Vibrational levels v = 0 to 3 of ²³Na¹⁸O

The ²Π state of ²³Na¹⁸O, not rotating and with electron spin ignored, is modelled in cm⁻¹ on the whole line by

H = −4.275 d²/dx² + V, V = 13410y² + 300y³ + 1600y⁴ + 2200y⁵ + 1600y⁶, y = 1 − e⁻ˣ < 1.

Here x = 1.6(r − 2.045) for a bond length r in Å, and the reduced mass 10.095 u gives the kinetic coefficient K = 4.275. V was fitted to CCSD(T)/def2-TZVPP energies from 1.76 to 2.59 Å (rms error 2 cm⁻¹ about its unrounded minimum) and made to keep a single well outside that range; the rounded numbers define H.

Enclose the eigenvalues E₀ < … < E₃. Could a single Morse curve have these 4 levels? All claims are about this model, not about experiment.

Bounds, including derived ones and any figure marked "at least", are rounded outwards (lower ones down, upper ones up). Unless stated otherwise, widths and differences come from the printed numbers.

A lower bound on E₃ from a trial function needs one on E₄ first. The Morse curve M = 13600(y + 0.002)² − 13 lies under V, since V − M ≈ 12.95 − 54.4y − 190y² + 300y³ + 1600y⁴ + 2200y⁵ + 1600y⁶ is never negative for y ≤ 1 (Sturm's theorem). Its levels, 483.2092(v + ½) − 4.275(v + ½)² − 13, are lower bounds by the min–max principle: E₀ ≥ 227.5, E₁ ≥ 702.1, E₂ ≥ 1168.3, E₃ ≥ 1625.8 and E₄ ≥ 2074.8.

As trial functions take φ_v = exp(−(56.07 − v)x − 56.5e⁻ˣ) L_v^(112.14 − 2v)(113e⁻ˣ), with L a Laguerre polynomial. They are the eigenfunctions of a Morse curve close to 13647(y + 0.00124)², and their mean energies ε and variances σ² are rational. Kato's inequalities, ε − σ²/(β − ε) ≤ E_v ≤ ε + σ²/(ε − α) for E_(v−1) ≤ α < ε < β ≤ E_(v+1), pass each level's best bound so far to its neighbour. Going down, the first step is 1636.6405 − 71.938/(2074.8 − 1636.6405) for E₃. Going up from E₀ ≤ 238.790, the first step is 711.0298 + 18.97/472.2398 for E₁.

v | ε | σ² | lower | upper
0 | 238.7896 | 10.08 | 238.768 | 238.790
1 | 711.0298 | 18.97 | 710.989 | 711.070
2 | 1176.8961 | 25.73 | 1176.840 | 1176.952
3 | 1636.6405 | 71.938 | 1636.476 | 1636.797

Lehmann's method uses all functions at once: if (H − λ)(H − 2074.8) is negative on a j-dimensional space, at least j levels lie between λ and 2074.8, and as at most 4 lie below that, E_(4−j) > λ. Take exp(−(53.07 + k)x − 56.5e⁻ˣ) for k = 0, …, N − 1, which span φ₀ to φ₃ at N = 4. With Ritz values from above, the widths, in parts per million of the fundamental (472.3 cm⁻¹), are as follows. The first row is the table above, and the others are taken before rounding. Only the first row's time includes optimizing the exponents.

functions | E₀ | E₁ | E₂ | E₃ | time
one each | 47 | 170 | 240 | 680 | 500 ms
N = 4 | 0.020 | 13 | 47 | 330 | 6 ms
N = 8 | <0.001 | 0.0021 | 0.016 | 24 | 9 ms
N = 12 | <0.001 | <0.001 | <0.001 | 0.0073 | 10 ms

Combining the same 4 functions divides the width by 2400 for E₀, and by 2.1 for E₃. To these digits no ε falls below its level, though only that of φ₀ is an upper bound in general. The best of these enclosures for ²³Na¹⁸O, rounded outwards, are:

v | E_v | E_v − 2E_(v−1) + E_(v−2)
0 | [238.77319, 238.77320] | –
1 | [711.02795, 711.02796] | –
2 | [1176.89076, 1176.89077] | [−6.39197, −6.39193]
3 | [1636.55873, 1636.55874] | [−6.19486, −6.19482]

A Morse spectrum has equal second differences, so these levels are not one. Extrapolating it from the lowest three gives 3E₂ − 3E₁ + E₀ for v = 3. That lies in [1636.36159, 1636.36166], and is too low by at least 0.19 cm⁻¹.

Gaps and ratios use the printed bounds unless stated. Intermediate decimals and uncertified values are each rounded from full precision.